16 spin-polarized fermions on Haldane's sphere at 2l = 24 with dipolar repulsion

N = 16 spin-polarized fermions share the 25 orbitals of one Landau level on a sphere, a finite shell with l = 12. That is the value 2l = (3/2) N of the conjugate Laughlin ν = 2/3 state. With n_m the number of pairs of angular momentum 2l − m (m odd), and Haldane's pseudopotentials V_m as coefficients,
H = 2.4484 n₁ + 0.3263 n₃ + 0.1527 n₅ + 0.0965 n₇ + 0.0703 n₉ + 0.0558 n₁₁ + 0.0469 n₁₃ + 0.0411 n₁₅ + 0.0372 n₁₇ + 0.0346 n₁₉ + 0.033 n₂₁ + 0.0322 n₂₃.
These are the rounded values for 10/r³ in the n = 0 Landau level, with r the chord in magnetic lengths ℓ and radius √12. There is no neutralizing background. Bound the ground-state energy E.

Bounds are rounded outwards (lower ones down, upper ones up), and the certificate's constant down. Gaps come from the printed numbers, and the shares of the excess are rounded to sum to 100%.

The 12 numbers n_m ≥ 0 sum to 120. Spread evenly over the pair states they give 58.100, the mean energy of all 2,042,975 states. The occupations 1100011111111000001111110 of the L_z orbitals give E ≤ 50.773. An unrestricted determinant (0.2 s) gives E ≤ 49.020. The best vector in 45,207 occupation states (7 s) gives E ≤ 45.729. Gaps to the best upper bound are given as shares of the 12.371 gained below that mean.

Minimizing ⟨H⟩ over mean n_m, under conditions that every state obeys, bounds E from below. The rank-k density multipole has the square G_k = 16 + 2 Σ R_k(m) n_m ≥ 0, where the 6j symbol in R_k(m) = 25(−1)^m{12 12 24−m; 12 12 k} makes it a polynomial in x = (24 − m)(25 − m)/312 − 1: R₁ = x, R₂ = (312 x² + x − 104)/207. The nine holes form h_m = n_m − (7/25) w_m ≥ 0 pairs in a channel of w_m states, so n₁ ≥ 329/25, n₃ ≥ 301/25, n₅ ≥ 273/25 and so on.
With G₁ alone, the minimum 10.874 has n₇ ≈ 93.09 and n₉ = 296/11, where R₁ ≈ −0.019, −0.231 and G₁ = 0. Dually, with rounded multipliers, every V_m ≥ 0.0988 + 0.1239 R₁, and Σ R_k n_m ≥ −8, so E ≥ 120·0.0988 − 8·0.1239 ≥ 10.864.
With G₁ and G₂ alone, the minimum 15.888 has n₃ ≈ 6.52, n₅ ≈ 83.87 and n₂₃ ≈ 29.60, where R₂ ≈ −0.152, −0.430, 0.981 and G₁ = G₂ = 0. Dually, again with rounded multipliers, every V_m ≥ 0.1754 + 0.3934 R₁ + 0.2525 R₂, so E ≥ 120·0.1754 − 8·0.6459 ≥ 15.880.
With G₁, …, G₃ alone, the minimum 21.267 has n₃ ≈ 52.52, n₅ ≈ 10.06, n₁₃ ≈ 40.18 and n₁₅ ≈ 17.24, where R₃ ≈ −0.449, −0.312, 0.391, 0.173 and G₁ = G₂ = G₃ = 0.
With G₁, …, G₄ alone, the minimum 32.247 has n₁ ≈ 5.61, n₃ ≈ 45.48, n₉ ≈ 8.59, n₁₁ ≈ 48.09 and n₂₃ ≈ 12.24, where R₄ ≈ −0.298, −0.287, 0.202, −0.134, 0.936 and G₁ = G₂ = G₃ = G₄ = 0.
Each row gives the bound, and the multipole that its minimum violates most, both from unrounded n_m.
conditions | E ≥ | gap | worst multipole | time
G_k, k ≤ 1 | 10.874 | 282% | G₂ = −100 | <1 ms
G_k, k ≤ 2 | 15.888 | 241% | G₃ = −99 | <1 ms
G_k, k ≤ 3 | 21.267 | 198% | G₄ = −56 | <1 ms
G_k, k ≤ 4 | 32.247 | 109% | G₁₁ = −48 | 1 ms
G_k, k ≤ 5 | 35.975 | 79% | G₉ = −24 | 2 ms
G_k, k ≤ 6 | 35.975 | 79% | G₉ = −24 | 2 ms
G_k, k ≤ 8 | 35.975 | 79% | G₉ = −24 | 3 ms
G_k, k ≤ 10 | 36.754 | 73% | G₁₁ = −30 | 4 ms
G_k, k ≤ 12 | 37.790 | 64% | G₁₃ = −14 | 4 ms
G_k, k ≤ 16 | 39.222 | 53% | G₂₁ = −5.2 | 10 ms
G_k, k ≤ 20 | 39.222 | 53% | G₂₁ = −5.2 | 10 ms
G_k, k ≤ 24 | 39.261 | 52% | all ≥ 0 | 10 ms
all G_k, holes | 45.322 | 3.3% | all ≥ 0 | 20 ms

A rounded certificate for the full linear program subtracts
0.1914 G₁ + 0.1312 G₂ + 0.0548 G₃ + 0.0091 G₇ + 0.005 G₁₂ + 0.0023 G₁₃ + 0.0102 G₁₄ + 0.0007 G₁₅ + 1.8276 h₁ + 0.0363 h₂₁ + 0.0358 h₂₃
from H, leaving the constant 17.677236 and pair energies ≥ 0.230271. So E ≥ 120·0.230271 + 17.677236 ≥ 45.309. The best trial state's excess of 0.420 over that sits, by unrounded values, in G₃ (28%), G₇ (25%), G₂ (12%), G₁₄ (12%), h₂₁ (8%) and G₁₂ (5%), with the other 10% in smaller terms. The unrounded certificate, which isn't printed, proves the stronger 45.322.

For cubic O, O†O + OO† has no three-body part, so it constrains the n_m too. Its positivity for O = a†a†a† (T1: 31 blocks up to 4×4, 60 ms) gives 45.336 (gap 3.2%). Adding O = a†a†a (T2: 35 blocks up to 12×12, 0.2 s) gives 45.629 (gap 0.81%). In all, 45.629 ≤ E ≤ 45.729, with the lower bound from the run with T2, whose own certificate isn't printed.

The mean n_m for m ≤ 19 at each optimum, and the structure factor from all the unrounded n_m (uncertified):
m | x | spread evenly | linear program | + T1, T2 | best trial
1 | 0.77 | 18.80 | 13.16 | 13.16 | 13.16
3 | 0.48 | 17.20 | 16.84 | 20.12 | 21.07
5 | 0.22 | 15.60 | 26.55 | 18.56 | 16.61
7 | −0.02 | 14.00 | 10.34 | 13.72 | 13.68
9 | −0.23 | 12.40 | 9.40 | 11.12 | 12.32
11 | −0.42 | 10.80 | 7.67 | 10.17 | 11.00
13 | −0.58 | 9.20 | 9.40 | 9.87 | 9.53
15 | −0.71 | 7.60 | 14.14 | 8.47 | 7.90
17 | −0.82 | 6.00 | 6.32 | 6.79 | 6.19
19 | −0.90 | 4.40 | 3.37 | 4.43 | 4.49
G_k/16 for k = 1, …, 12, linear program: 0, 0, 0, 0.18, 1.80, 0.58, 0, 0.57, 0.40, 0.95, 0.83, 0.
+ T1, T2: 0.00, 0.02, 0.09, 0.38, 1.05, 0.75, 0.60, 0.54, 0.47, 0.40, 0.33, 0.27.
Best trial: 0.00, 0.02, 0.13, 0.42, 0.80, 0.88, 0.73, 0.55, 0.41, 0.32, 0.27, 0.25.

Adding ⟨H⟩ ≤ 45.73 and extremizing each quantity proves that every ground state has 13.16 ≤ ⟨n₁⟩ ≤ 13.22, 19.91 ≤ ⟨n₃⟩ ≤ 21.32, 8.50 ≤ ⟨G₆⟩ ≤ 19.87 and G₁ ≤ 0.518. As L(L + 1) = 156 G₁, its angular momentum is L ≤ 8, out of a possible 72.